Two qubits, and two modes with transverse coupling

With Pauli matrices X, Y, Z and untruncated oscillators a and b, in units of a's quantum,
H = 1.5(Z₁ + Z₂) + a†a + b†b + 0.3(X₁ + X₂)(a + a†) + 0.6(X₁ − X₂)(b + b†).
Bound the ground energy E from below, by sums of squares and by constraints on the ground state's moments.

Bounds are rounded outwards (lower ones down, upper ones up). Gaps and percentages come from the printed numbers, unless stated otherwise.

H is real and commutes with Z₁Z₂(−1)^(a†a + b†b) and the relabelling (2 → 1, 1 → 2, b → −b). A Ritz state with up to 10 quanta gives E ≤ −3.27410280, which is S ≈ 0.274 below the uncoupled level at −3.000. Dropping the squares A†A with A = 0.3(X₁ + X₂) + a and A†A with A = 0.6(X₁ − X₂) + b leaves −0.9 + 1.5(Z₁ + Z₂) + 0.54X₁X₂, so E ≥ −3.9483, a gap of 2.5 S.

Any other squares A†A may be dropped too, if what remains acts on the qubits alone. Letting A combine a, a†, b, b† and qubit operators of the same symmetry gives −3.2942, closing 97% of that gap. Further terms in A, the best pair first, with the runners-up in brackets:
Z₁Z₂b and Z₁Z₂b†: −3.2827, 99% closed (in their place, the pair with X₁X₂b would reach about −3.2830 and that with Y₁Y₂b −3.2863).
(Z₁b − Z₂b) and (Z₁b† − Z₂b†): −3.2783, 99% closed (in their place, the pair with X₁X₂b would reach about −3.2796 and that with Y₁Y₂b −3.2796).

Pruned and rounded, such a certificate is H = R + Σ Qᵢⱼvᵢ†vⱼ, with Q positive semidefinite and given by its lower triangle:
v = (X₁ + X₂, i(Y₁ + Y₂), a, a†),
Q = [0.443; −0.381, 0.334; 0.191, −0.097, 0.97; 0.109, −0.097, 0, 0.03].
v = (X₁ − X₂, i(Y₁ − Y₂), b, b†),
Q = [0.443; −0.369, 0.334; 0.391, −0.216, 0.83; 0.209, −0.216, 0, 0.17].
Expanding reproduces H's terms with oscillators, here up to adjoints and relabelling:
X₁a: 0.191 + 0.109 = 0.3
X₁b: 0.391 + 0.209 = 0.6
a†a: 0.97 + 0.03 = 1
b†b: 0.83 + 0.17 = 1
iY₁a: 0.097 − 0.097 = 0
iY₁b: 0.216 − 0.216 = 0
What remains is R = −3.308, so E ≥ −3.308. This short version closes 95% of the first gap.

Allowing every A that is linear in the oscillators is the same as minimizing ⟨H⟩ over moments of degree 2 with all ⟨A†A⟩ ≥ 0, and gives −3.27449. An eigenstate also has ⟨[H, O]⟩ = 0, which that optimum violates. Of the most violated cases, these four gain most, with shares from unrounded bounds:
[H, X₁X₂a²] = −0.6(X₁a + X₂a) − 2X₁X₂a² + 3i(X₁Y₂a² + Y₁X₂a²) has the mean −0.026. Imposed alone, it closes 9.9% of what is left.
[H, X₁a] = −0.3 − 0.3X₁X₂ − X₁a + 3iY₁a has the mean 0.0027. Imposed alone, it closes 1.1% of what is left.
[H, iY₁Z₂a] = 0.3(Y₁Y₂ − Z₁Z₂) + 3X₁Z₂a − iY₁Z₂a + 0.6(Y₁Y₂a² + Y₁Y₂a†a − Z₁Z₂a² − Z₁Z₂a†a) − 1.2(Y₁Y₂ab + Y₁Y₂b†a + Z₁Z₂ab + Z₁Z₂b†a) has the mean −0.0026. Imposed alone, it closes under 1% of what is left.
[H, X₁X₂b²] = 1.2(X₁b − X₂b) − 2X₁X₂b² + 3i(X₁Y₂b² + Y₁X₂b²) has the mean −0.0049. Imposed alone, it closes under 1% of what is left.
A ground state has ⟨O†[H, O]⟩ ≥ 0 as well, since O cannot lower its energy. The cases that limit the fourth moments are
O = a²: ⟨0.6(X₁a†²a + X₂a†²a) + 2a†²a²⟩ ≤ 0.
O = ab: ⟨0.6(X₁a†b†a − X₂a†b†a) + 0.3(X₁a†b†b + X₂a†b†b) + 2a†b†ab⟩ ≤ 0.
O = b²: ⟨1.2(X₁b†²b − X₂b†²b) + 2b†²b²⟩ ≤ 0.

In the table O runs over the products whose commutator fits the degree, and ⟨Oᵢ†[H, Oⱼ]⟩ is a positive matrix.
constraints | moments | lower bound | gap/S | time
degree 2: squares | 38 | −3.27449 | 0.0014 | 10 ms
and [H, O] | 38 | −3.27427 | 6.1e-4 | 10 ms
and O†[H, O] | 38 | −3.27427 | 6.1e-4 | 40 ms
degree 4: squares alone | 157 | −3.27449 | 0.0014 | 70 ms
and O†[H, O] for O = a², ab, b² | 157 | −3.274126 | 8.5e-5 | 70 ms
and [H, O] | 157 | −3.2741119 | 3.3e-5 | 80 ms
and O†[H, O] | 157 | −3.27410282* | 7.3e-8 | 0.4 s
*Proved, but the solver was too inaccurate to tell whether these constraints give more.
Squares of degree 4 alone gain nothing, as their quartic terms cannot cancel. The solver's residuals are bounded with the ground state's ‖aᵏψ‖ ≤ 0.6ᵏ and ‖bᵏψ‖ ≤ 1.2ᵏ, which follow from taking those powers for O. Maximizing ⟨H⟩ under the last row's constraints gives E ≤ −3.2741028 with no trial state.

With ⟨H⟩ held below the Ritz bound, the sixth row encloses these moments of the equal mixture of ground states:
moment | first row's optimum (uncertified) | proved
⟨Z₁⟩ | −0.914 | [−0.9143, −0.9141]
⟨X₁a⟩ | −0.067 | [−0.0659, −0.0658]
⟨X₁b⟩ | −0.257 | [−0.2567, −0.2565]
⟨a²⟩ | 0.040 | [0.0395, 0.0396]
⟨a†a⟩ | 0.011 | [0.0109, 0.0110]
⟨b†b⟩ | 0.153 | [0.1524, 0.1526]